Relaxation rate of a birth–death process with inflow

A count n = 0, 1, 2, … rises by one at rate b(n) = 4 (inflow) and falls by one at rate d(n) = n + 0.1n(n − 1) (decay + pairwise competition). Bound the generator's gap Δ, with no cut-off on n.

Bounds are rounded outwards (lower ones down, upper ones up), and the constant B in Hardy's inequality is rounded up. Percentages come from the printed bounds.

For any observable f, the differences f(n+1) − f(n) decay under a tridiagonal matrix whose row n is −d(n), a(n) = b(n) + d(n+1), −b(n+1). Constants drop out, so its lowest level is Δ. A positive trial vector with successive ratios v(n) gives Chen's Barta-type bound Δ ≥ inf κ(n), κ = a(n) − d(n)/v(n−1) − b(n+1)v(n).
With v = 1, κ = 0.2n + 1, and runs 1, 1.2, 1.4, 1.6, 1.8, 2, …. Its least value is at n = 0, so Δ ≥ 1.

From π(n+1)/π(n) = b(n)/d(n+1), the equilibrium π runs 0.031, 0.123, 0.224, 0.249, 0.191, 0.109, 0.049, 0.017, 0.0051, …, with median 3. Hardy's inequality gives Δ ≥ 1/(4B), where B is the largest product of a tail's probability and the resistance Σ1/(πb) between it and the median. From the unrounded π, the largest on each side are 0.1539 × 3.147 for n ≤ 1 and 0.1820 × 2.311 for n ≥ 5. So Δ ≥ 1/(4 × 0.485) ≥ 0.515.

To force κ ≥ x, take p(n) = b(n+1)v(n) from the pivots p(n) = a(n) − x − b(n)d(n)/p(n−1):
n | b | d | a | p at x = 1.55, rounded down | at 1.57, up
0 | 4 | 0 | 5 | 3.45 | 3.43
1 | 4 | 1 | 6.2 | 3.49 | 3.47
2 | 4 | 2.2 | 7.6 | 3.52 | 3.5
3 | 4 | 3.6 | 9.2 | 3.55 | 3.52
4 | 4 | 5.2 | 11 | 3.59 | 3.53
5 | 4 | 7 | 13 | 3.65 | 3.5
6 | 4 | 9 | 15.2 | 3.78 | 3.35
7 | 4 | 11.2 | 17.6 | 4.19 | 2.66
8 | 4 | 13.6 | 20.2 | – | −1.82
As p(7) ≥ b(8), continue with v = 1. Then κ(8 + j) − 1.55 ≥ 0.2j + 1.05 ≥ 0, so Δ ≥ 1.55. The pivot −1.82 shows that a finite block has a level at or below 1.57, so Δ ≤ 1.57.

The same two tests, with x optimized:
pivots kept | tail v | Δ ≥ | Δ ≤ | width over the best upper bound | seconds
2 | 1 | 1.15 | 3.52 | 152% | 0.02
4 | 1 | 1.40 | 2.18 | 50% | 0.03
6 | 1 | 1.529 | 1.70 | 11% | 0.03
7 | 1 | 1.5493 | 1.612 | 4.0% | 0.02
9 | 1 | 1.55831 | 1.5633 | 0.32% | 0.02
11 | 1 | 1.55888 | 1.55908 | 0.013% | 0.02
13 | 1 | 1.55890 | 1.55891 | <0.001% | 0.03

So 1.55890 ≤ Δ ≤ 1.55891, a width of under 0.001% of the upper bound. Hardy reaches 33% of that bound, and v = 1 reaches 64%. The test function n has ⟨b⟩/Var n ≈ 4.00/2.52, about 1.02 times that bound (uncertified).